One biased qubit and three modes with transverse and quadrature coupling

With Pauli matrices X, Y, Z and untruncated oscillators a, b and c, in units of a's quantum,
H = 0.5X + a†a + 1.5b†b + c†c + 0.6X(a + a†) + X(b + b†) + [0.6iYc† + h.c.].
Bound the ground energy E from below, by sums of squares and by constraints on the ground state's moments.

Bounds are rounded outwards (lower ones down, upper ones up). Gaps and percentages come from the printed numbers, unless stated otherwise.

H is real and commutes with X(−1)^(c†c). A Ritz state with up to 10 quanta gives E ≤ −1.60187236, which is S ≈ 1.10 below the uncoupled level at −0.500. Dropping the squares A†A with A = 0.6X + a, 1.5A†A with A = (2/3)X + b and A†A with A = 0.6iY + c leaves −104/75 + 0.5X, so E ≥ −1.8867, a gap of 0.26 S.

Any other squares A†A may be dropped too, if what remains acts on the qubit alone. Letting A combine a, a†, b, b†, c, c† and qubit operators of the same symmetry gives −1.7431, closing 50% of that gap. Further terms in A, the best pair first, with the runners-up in brackets:
Zc and Zc†: −1.6290, 90% closed (in their place, the pair with iYc would reach about −1.6443 and that with Zb −1.6559).
Xb and Xb†: −1.6151, 95% closed (in their place, the pair with iYc would reach about −1.6215 and that with Xa −1.6222).
Xa and Xa†: −1.6056, 99% closed (in their place, the pair with iYc would reach about −1.6112 and that with iYb −1.6151).
iYc and iYc†: −1.6043, 99% closed (in their place, the pair with iYa would reach about −1.6056 and that with Za −1.6056).

Pruned and rounded, such a certificate is H = R + Σ Qᵢⱼvᵢ†vⱼ, with Q positive semidefinite and given by its lower triangle:
v = (1, X, a, a†, b, b†, Zc, Zc†),
Q = [0.237; 0.25, 1.322; −0.015, 0.556, 0.989; 0.015, 0.044, 0, 0.011; −0.02, 0.937, −0.013, −0.003, 1.481; 0.02, 0.063, 0.003, 0.013, 0, 0.019; 0.074, 0.383, 0.002, 0.094, 0.004, 0.128, 0.953; −0.074, −0.217, −0.094, −0.002, −0.128, −0.004, 0, 0.047].
Expanding reproduces H's terms with oscillators, for example:
Xa: 0.556 + 0.044 = 0.6
Xb: 0.937 + 0.063 = 1
iYc: −0.383 − 0.217 = −0.6
a†a: 0.989 + 0.011 = 1
b†b: 1.481 + 0.019 = 1.5
c†c: 0.953 + 0.047 = 1
a: −0.015 + 0.015 = 0
b: −0.02 + 0.02 = 0
Zc: 0.074 − 0.074 = 0
ab: 0.003 − 0.003 = 0
What remains is R = −1.636, so E ≥ −1.636. This short version closes 88% of the first gap.

Allowing every A that is linear in the oscillators is the same as minimizing ⟨H⟩ over moments of degree 2 with all ⟨A†A⟩ ≥ 0, and gives −1.6043. An eigenstate also has ⟨[H, O]⟩ = 0, which that optimum violates. Of the most violated cases, these four gain most, with shares from unrounded bounds:
[H, Xb] = −1 − 1.5Xb − 1.2(Zbc − Zc†b) has the mean 0.015. Imposed alone, it closes 4.2% of what is left.
[H, Xa] = −0.6 − Xa − 1.2(Zac − Zc†a) has the mean 0.0083. Imposed alone, it closes 1.9% of what is left.
[H, Zc] = −0.6X − iYc − Zc − 1.2i(Yac + Ya†c) − 2i(Ybc + Yb†c) + 1.2(Xc² − Xc†c) has the mean 0.013. Imposed alone, it closes under 1% of what is left.
[H, iYc] = 0.6 − iYc − Zc − 1.2(Zac + Za†c) − 2(Zbc + Zb†c) has the mean 0.0060. Imposed alone, it closes under 1% of what is left.
A ground state has ⟨O†[H, O]⟩ ≥ 0 as well, since O cannot lower its energy. The cases that limit the fourth moments are
O = a²: ⟨1.2Xa†²a + 2a†²a²⟩ ≤ 0.
O = ab: ⟨Xa†b†a + 0.6Xa†b†b + 2.5a†b†ab⟩ ≤ 0.
O = ac: ⟨0.6iYa†c†a + 0.6Xa†c†c + 2a†c†ac⟩ ≤ 0.
O = b²: ⟨2Xb†²b + 3b†²b²⟩ ≤ 0.
O = bc: ⟨0.6iYb†c†b + Xb†c†c + 2.5b†c†bc⟩ ≤ 0.
O = c²: ⟨1.2iYc†²c + 2c†²c²⟩ ≤ 0.

In the table O runs over the products whose commutator fits the degree, and ⟨Oᵢ†[H, Oⱼ]⟩ is a positive matrix.
constraints | moments | lower bound | gap/S | time
degree 2: squares | 31 | −1.6043 | 0.0022 | 8 ms
and [H, O] | 31 | −1.6035 | 0.0015 | 10 ms
and O†[H, O] | 31 | −1.6035 | 0.0015 | 20 ms
degree 4: squares alone | 219 | −1.6043 | 0.0022 | 0.1 s
and O†[H, O] for O = a², ab, ac, b², bc, c² | 219 | −1.60208 | 1.9e-4 | 90 ms
and [H, O] | 219 | −1.601949 | 7.0e-5 | 0.1 s
and O†[H, O] | 219 | −1.60187242 | 5.5e-8 | 0.2 s
Squares of degree 4 alone gain nothing, as their quartic terms cannot cancel. The solver's residuals are bounded with the ground state's ‖aᵏψ‖ ≤ 0.6ᵏ, ‖bᵏψ‖ ≤ (2/3)ᵏ and ‖cᵏψ‖ ≤ 0.6ᵏ, which follow from taking those powers for O. Maximizing ⟨H⟩ under the last row's constraints gives E ≤ −1.6018706 with no trial state.

With ⟨H⟩ held below the Ritz bound, the sixth row encloses these moments of the equal mixture of ground states:
moment | first row's optimum (uncertified) | proved
⟨X⟩ | −0.950 | [−0.9612, −0.9607]
⟨Xa⟩ | −0.563 | [−0.5648, −0.5645]
⟨Xb⟩ | −0.631 | [−0.6313, −0.6310]
⟨iYc⟩ | 0.142 | [0.1359, 0.1362]
⟨a²⟩ | 0.338 | [0.3387, 0.3389]
⟨a†a⟩ | 0.331 | [0.3341, 0.3345]
⟨b†b⟩ | 0.412 | [0.4140, 0.4143]
⟨c†c⟩ | 0.029 | [0.0261, 0.0264]